Moment hierarchy for the spin-1/2 XXZ model on the ruby lattice with centred squares, J = (1, 1, 1), Δ = 2

Spins 1/2 with Pauli matrices X, Y, Z sit on the infinite ruby lattice with centred squares. Its 2D cell has nine sites (A1 to A6, B1 to B3), and A4(0,1) is A4 shifted by (0,1) cells. Each cell's 24 bonds form three symmetry classes:
class 1, J₁ = 1: A1–A3, A1–A5, A2–A4, A2–A6, A3–A5, A4–A6 (making triangles)
class 2, J₂ = 1: A1–A2, A1–A4(0,1), A2–A3(−1,0), A3–A6(0,1), A4–A5(−1,0), A5–A6 (making hexagons)
class 3, J₃ = 1: A1–B1, A1–B2, A2–B1, A2–B3(−1,0), A3–B2, A3–B3, A4–B2(0,−1), A4–B3(−1,0), A5–B1, A5–B3, A6–B1, A6–B2(0,−1) (spokes, making a connected net)
H = Σ J (XᵢXⱼ + YᵢYⱼ + Δ ZᵢZⱼ) counts each bond once, with Δ = 2. Bound the ground-state energy per site, e.

Bounds and proved ranges are rounded outwards (lower ends down, upper ends up), and a tiny safety margin can shift even round values. Gaps and percentages come from the printed numbers.

Let t₁, t₂, t₃ be the means of ⟨XX + YY⟩ over each class and z₁, z₂, z₃ those of ⟨ZZ⟩ over each class. Then e = (2/3)t₁ + (2/3)t₂ + (4/3)t₃ + (4/3)z₁ + (4/3)z₂ + (8/3)z₃. Averaged over spin rotations about z, a bond has ⟨XX⟩ = ⟨YY⟩ = t/2. One bond splits into blocks with ZZ = −1 and 1, with levels −4, 0, 2. Term by term, e ≥ −(8/3) × 4 > −10.6667.

Any state bounds e from above. These repeat a unit along the given cell vectors, perhaps with commuting or disjoint gates on top, so that interval arithmetic can evaluate them on the infinite lattice.
optimized unit | repeated by | e ≤
nine unentangled spins | (1,0) (0,1) | −2.0740
nine spins with 24 commuting gates exp(−iθSᶻSᶻ), one a bond, in local axes | (1,0) (0,1) | −2.5511
one 16-site and one 11-site cluster | (1,0) (1,−3) | −2.5944
one 16-site and one 11-site cluster joined by five 4-site gates | (1,0) (1,−3) | −2.7012

The matrix ⟨P†Q⟩ over any list of operators is positive semidefinite in every state. A ground state averaged over symmetries keeps its energy, so entries can be equated under translations and 12 point operations, and many vanish or coincide by spin symmetries and time reversal. Optimizing over the remaining entries, or moments, is a semidefinite program, whose dual certificate is verified in interval arithmetic. Lists are centred on A1 and B1, with 1 included, and reach is the sum of an operator's sites' distances from the centre, in bonds. For example, with A1, A3, A2, B1 as sites 0 to 3, the matrix's real part includes
P \ Q | X₀ | X₁ | X₂ | iZ₀Y₂ | iZ₀Y₃
X₀ | 1 | (1/2)t₁ | (1/2)t₂ | (1/2)t₂ | (1/2)t₃
X₁ | (1/2)t₁ | 1 | ⟨X₁X₂⟩ | 0 | 0
X₂ | (1/2)t₂ | ⟨X₁X₂⟩ | 1 | −z₂ | 0
iZ₀Y₂ | (1/2)t₂ | 0 | −z₂ | 1 | (1/2)t₃
iZ₀Y₃ | (1/2)t₃ | 0 | 0 | (1/2)t₃ | 1

rung | operators added (how many at each centre) | moments | e ≥ | relative gap to −2.7012 | seconds
1 | X, Y, Z to reach 1 (21+15); H's own bond strings to reach 1 (18+12) | 18 | −3.6731 | 36% | <0.1
2 | X, Y, Z to reach 2 (54+45); H's own bond strings to reach 2 (33+24) | 125 | −3.5556 | 32% | <0.1
3 | other Pauli strings on bonds to reach 2 (66+48) | 191 | −3.2808 | 21% | <0.1
4 | products of spins two steps apart to reach 2 (189+108) | 906 | −3.1799 | 18% | 0.4
5 | three-spin products to reach 2 (405+162) | 906 | −3.0970 | 15% | 0.5
6 | H's own bond strings to reach 3 (81+60); other Pauli strings on bonds to reach 4 (216+168); products of spins two steps apart to reach 3 (333+288) | 4151 | −3.0282 | 12% | 15
Three-spin products live on connected triples.

Starting from rung 5's −3.0970, each group of operators is either dropped or extended by one shell, and the extensions' gains were used to choose rung 6:
operators | e ≥ if dropped | next reach (how many) | moments | e ≥ if extended
X, Y, Z | −3.0970 | 3 (108+93) | 2323 | −3.0845
H's own bond strings | −3.0970 | 3 (81+60) | 1454 | −3.0730
other Pauli strings on bonds | −3.0970 | 3 (162+120) | 1563 | −3.0469
products of spins two steps apart | −3.1068 | 3 (333+288) | 2055 | −3.0689
three-spin products | −3.1799 | not run | – | –
Dropping three-spin products costs most, 0.0829 or 21% of that rung's gap. Of the extensions that were run, that of other Pauli strings on bonds gains most, 0.0501 or 13% of that rung's gap. Adding other Pauli strings on bonds gained 0.2748 at first, but none of that is lost by dropping them now.

Rung 6 raises the −10.6667 found by hand to −3.0282, with a separate certificate that isn't printed. So −3.0282 ≤ e ≤ −2.7012, which is 0.6272 to 0.9542 below the unentangled state's −2.0740. Diagonalizing 9 sites with periods (1,0) (0,1) gives an uncertified −2.8995. Minimizing and maximizing a mean under rung 5 and e ≤ −2.7012 bounds it too.
symmetry-averaged mean | rung 6, uncertified | best trial state | proved range
t₁ | −0.472 | −0.405 | −0.667 to 0.255
t₂ | −0.544 | −0.351 | −1.179 to 0.236
t₃ | −0.523 | −0.470 | not run
z₁ | −0.300 | −0.297 | not run
z₂ | −0.361 | −0.280 | not run
z₃ | −0.289 | −0.300 | −0.478 to −0.040
XX on A1–B3 (2 steps) | 0.178 | not run | −0.384 to 0.541
XX on A1–A6 (2 steps) | 0.212 | not run | −0.147 to 0.479
XX on A1–B1(0,1) (3 steps) | −0.175 | not run | −0.662 to 0.594
XX on A1–A6(1,0) (3 steps) | 0.014 | not run | not run
XX on A1–B3(0,1) (4 steps) | 0.144 | not run | not run

At other values of Δ, rung 5 and a state with commuting gates, its repeating unit and angles chosen afresh for each row, give these bounds, beside some of the rung's uncertified means:
Δ | e ≥ | e ≤ | relative gap | z₁ | z₂ | z₃ | XX on A1–B3
0.5 | −1.9274 | −1.6083 | 20% | −0.23 | −0.27 | −0.26 | 0.30
1 | −2.2896 | −1.8301 | 25% | −0.27 | −0.32 | −0.28 | 0.25
1.5 | −2.6848 | −2.1819 | 23% | −0.29 | −0.35 | −0.29 | 0.22
2.5 | −3.5181 | −2.9335 | 20% | −0.31 | −0.36 | −0.30 | 0.20
3 | −3.9450 | −3.3260 | 19% | −0.32 | −0.37 | −0.30 | 0.20
4 | −4.8091 | −4.1331 | 16% | −0.32 | −0.37 | −0.30 | 0.19